Spectral gap of a quantum graph with 14 vertices and 15 wires

The wires are AB, AC, AD, CE, CJ, DG, DK, EF, EL, FG, FH, FI, GM, HI, HN of length 1. The Hamiltonian is −d²/dx², with ψ continuous and outgoing slopes that add up to zero at each vertex, so λ₁ = 0. Bound the gap λ₂. How far does it rise when two vertices are merged?

Bounds are rounded outwards (lower ones down, upper ones up). Percentages and ratios come from the printed bounds.

Cutting AB, CJ, DK, EL, GM or HN disconnects the graph, so rearrangement compares it only with an interval of the same length 15 (Nicaise): λ₂ ≥ π²/225 ≥ 0.0438.

From above, take ψ linear on each wire, with A = −7, B = −8, C = −5, D = −5, E = 0, F = 5, G = 0, H = 9, I = 8, J = −6, K = −6, L = 0, M = 0, N = 10.

wire | ℓ | ∫ψ′² | ∫ψ | ∫ψ²
AB | 1 | 1 | −15/2 | 169/3
AC | 1 | 4 | −6 | 109/3
AD | 1 | 4 | −6 | 109/3
CE | 1 | 25 | −5/2 | 25/3
CJ | 1 | 1 | −11/2 | 91/3
DG | 1 | 25 | −5/2 | 25/3
DK | 1 | 1 | −11/2 | 91/3
EF | 1 | 25 | 5/2 | 25/3
EL | 1 | 0 | 0 | 0
FG | 1 | 25 | 5/2 | 25/3
FH | 1 | 16 | 7 | 151/3
FI | 1 | 9 | 13/2 | 43
GM | 1 | 0 | 0 | 0
HI | 1 | 1 | 17/2 | 217/3
HN | 1 | 1 | 19/2 | 271/3
all | 15 | 138 | 1 | 479

With its mean removed, λ₂ ≤ 138/(479 − 1²/15) = 1035/3592 ≤ 0.2882.

On all such functions, ∫ψ′² − 0.27∫ψ² has the diagonal (2.73, 0.91, 2.73, 2.73, 2.73, 3.64, 2.73, 2.73, 1.82, 0.91, 0.91, 0.91, 0.91, 0.91) and the off-diagonals −1.045 for ℓ = 1. Of its pivots 2.73, 0.510, 2.02, 1.76, 2.11, 3.12, 1.66, 2.29, 0.419, −0.278, 1.58, 0.699, 0.543, 0.073, one is negative, so these functions' gap exceeds 0.27. The rest of a general ψ vanishes at the vertices, adds its energy without a cross term, and costs at least π². By Cauchy–Schwarz, 1/λ₂ ≤ 1/0.27 + 1/π², so λ₂ ≥ 0.2628. Dividing the wires into equal elements, the same two arguments give:

length | nodes | lower | upper | width/upper | time
1 | 14 | 0.2793 | 0.2876 | 2.9% | 2 ms
1/2 | 29 | 0.2805 | 0.2826 | 0.74% | 2 ms
1/4 | 59 | 0.28078 | 0.28129 | 0.18% | 4 ms
1/8 | 119 | 0.28085 | 0.28098 | 0.046% | 10 ms

On a wire of length ℓ, a solution of energy k² is fixed by its end values, which allows an exact count. The number of levels below k² is Σ⌊kℓ/π⌋ plus the number of negative Gaussian pivots of the vertex matrix with diagonal Σ cot kℓ and off-diagonals −1/sin kℓ.

Here every kℓ is below π, so only the pivots count.

k | pivots, A to N | count
0.52997 | 5.12, 0.943, 3.74, 3.22, 3.91, 5.83, 3.02, 4.26, 0.670, −0.917, 2.33, 1.21, 0.961, 7.7×10⁻⁵ | 1
0.52998 | 5.12, 0.943, 3.74, 3.22, 3.91, 5.83, 3.02, 4.26, 0.670, −0.917, 2.33, 1.21, 0.961, −1.6×10⁻⁵ | 2

The count alone gives 0.280868 ≤ λ₂ ≤ 0.280879, and its lower bound is 6.4 times the first one.

Merging is one constraint, so the new gap lies between λ₂ and λ₃. The same count gives λ₃ ≤ 0.4841, and is repeated for seven of the 91 pairs, starting where the trial ψ differs most.

merged | trial ψ at its vertices | new λ₂ ≥ | new λ₂ ≤ | change of midpoint
B with N | −8, 10 | 0.48402 | 0.48403 | +72%
D with H | −5, 9 | 0.43247 | 0.43248 | +54%
L with N | 0, 10 | 0.33165 | 0.33167 | +18%
I with M | 8, 0 | 0.32164 | 0.32165 | +15%
C with E | −5, 0 | 0.33660 | 0.33661 | +20%
F with H | 5, 9 | 0.33113 | 0.33114 | +18%
C with K | −5, −6 | 0.28118 | 0.28119 | +0.11%

Among these, the largest rise is 72%, for B with N.